Umbrella motion of phosgene

Let x measure the pyramidal distortion at C in phosgene (SMILES O=C(Cl)Cl), as mass-weighted distance from planarity along a relaxed path, in units of 1.1 √u Å. In cm⁻¹, on the whole line,

H = −13.9 d²/dx² + V, V = 6410x² − 180x⁴ + 10x⁶.

V was fitted to MP2/def2-TZVPP energies for |x| ≤ 1.4 (rms error 2 cm⁻¹); the rounded numbers define H. Bound the lowest even and odd levels, E₀ and E₁, and their difference δ. All claims are about this model, not about experiment.

Bounds, including derived ones and any figure marked "at most", are rounded outwards (lower ones down, upper ones up). Widths, ratios and the percentage come from the printed numbers.

V has a single minimum, at x = 0, with harmonic quantum 597.0. A tangent to V as a function of x² is an oscillator that lies under it:

V ≈ −0.16 + 5600.02x² + (0.002 + 10x²)(x² − 9.0001)².

Dropping the last term gives E₀ ≥ 278.8, from −0.16 + √(13.9·5600.02). That falls short of the best upper bound below by 6.5% of the zero-point energy, 298.2. The tangent at x² = 9.001 gives E₁ ≥ 835.3, from −1.62 + 3√(13.9·5600.18).

Bazley and Fox keep part of what was dropped: R² ≥ RPR for any projector P. For that take

V = −165.62 + 5618.3x² + (2 + 10x²)(x² − 9.1)².

Its oscillator has states |n⟩ at −165.62 + 279.454(2n + 1), and R = x² − 9.1 has ⟨n|R|n⟩ = 0.02487(2n + 1) − 9.1 and ⟨n + 2|R|n⟩ = 0.02487√((n + 1)(n + 2)). The rest of V is 2R² + 10(xR)². With P on the first N states of a given parity (in the last square, on x times those), only finitely many levels move. For N = 1, R|0⟩ = −9.075|0⟩ + 0.03517|2⟩ and xR|1⟩ = −1.423|0⟩ − 1.996|2⟩ + 0.01921|4⟩, so the even block is

[298.8, 27.8, −0.3; 27.8, 1271.5, −0.4; −0.3, −0.4, 2349.5],

with lowest eigenvalue at least 298.0; the first unmoved even level is 3467. The smaller of the two bounds E₀, and is already above the tangent bound. Upper ends in the table are Ritz values in the same N + 2 states.

N | E₀ | E₁ | δ | width/final δ | time
1 | [298.01, 298.21] | [893.37, 894.03] | [595.16, 596.02] | 0.0014 | 8 ms
2 | [298.20274, 298.20305] | [894.0264, 894.0281] | [595.8233, 595.8254] | 3.5×10⁻⁶ | 7 ms
3 | [298.20304450, 298.20304523] | [894.0280401, 894.0280454] | [595.82499, 595.82501] | 3.4×10⁻⁸ | 8 ms
4 | [298.203045222, 298.203045225] | [894.028045323, 894.028045344] | [595.82500, 595.82501] | 1.7×10⁻⁸ | 10 ms

The two brackets separate at N = 1. At N = 2 the lower bound on E₀ is off by at most 0.00031 and the upper one by at most 4.8×10⁻⁶. The last row also gives E₂ in [1488.6953, 1488.6954] and E₃ in [2082.2140, 2082.2142]. So the fundamental of phosgene is 0.9980 times the harmonic one, and the next spacing, in [594.66725, 594.66736], is provably smaller than δ.

With the same V and other masses, and R chosen afresh for each:

change | kinetic coefficient | N | E₀ | δ | lower end/595.82500
half the mass | 27.8 | 4 | [421.553, 421.554] | [841.94, 841.95] | 1.41
a quarter of the mass | 55.6 | 4 | [595.828, 595.829] | [1189.3, 1189.4] | 2.00

Gaps and ratios use the printed bounds unless stated. Intermediate decimals and uncertified values are each rounded from full precision. The final bounds are the row N = 4, and the worked block is the row N = 1.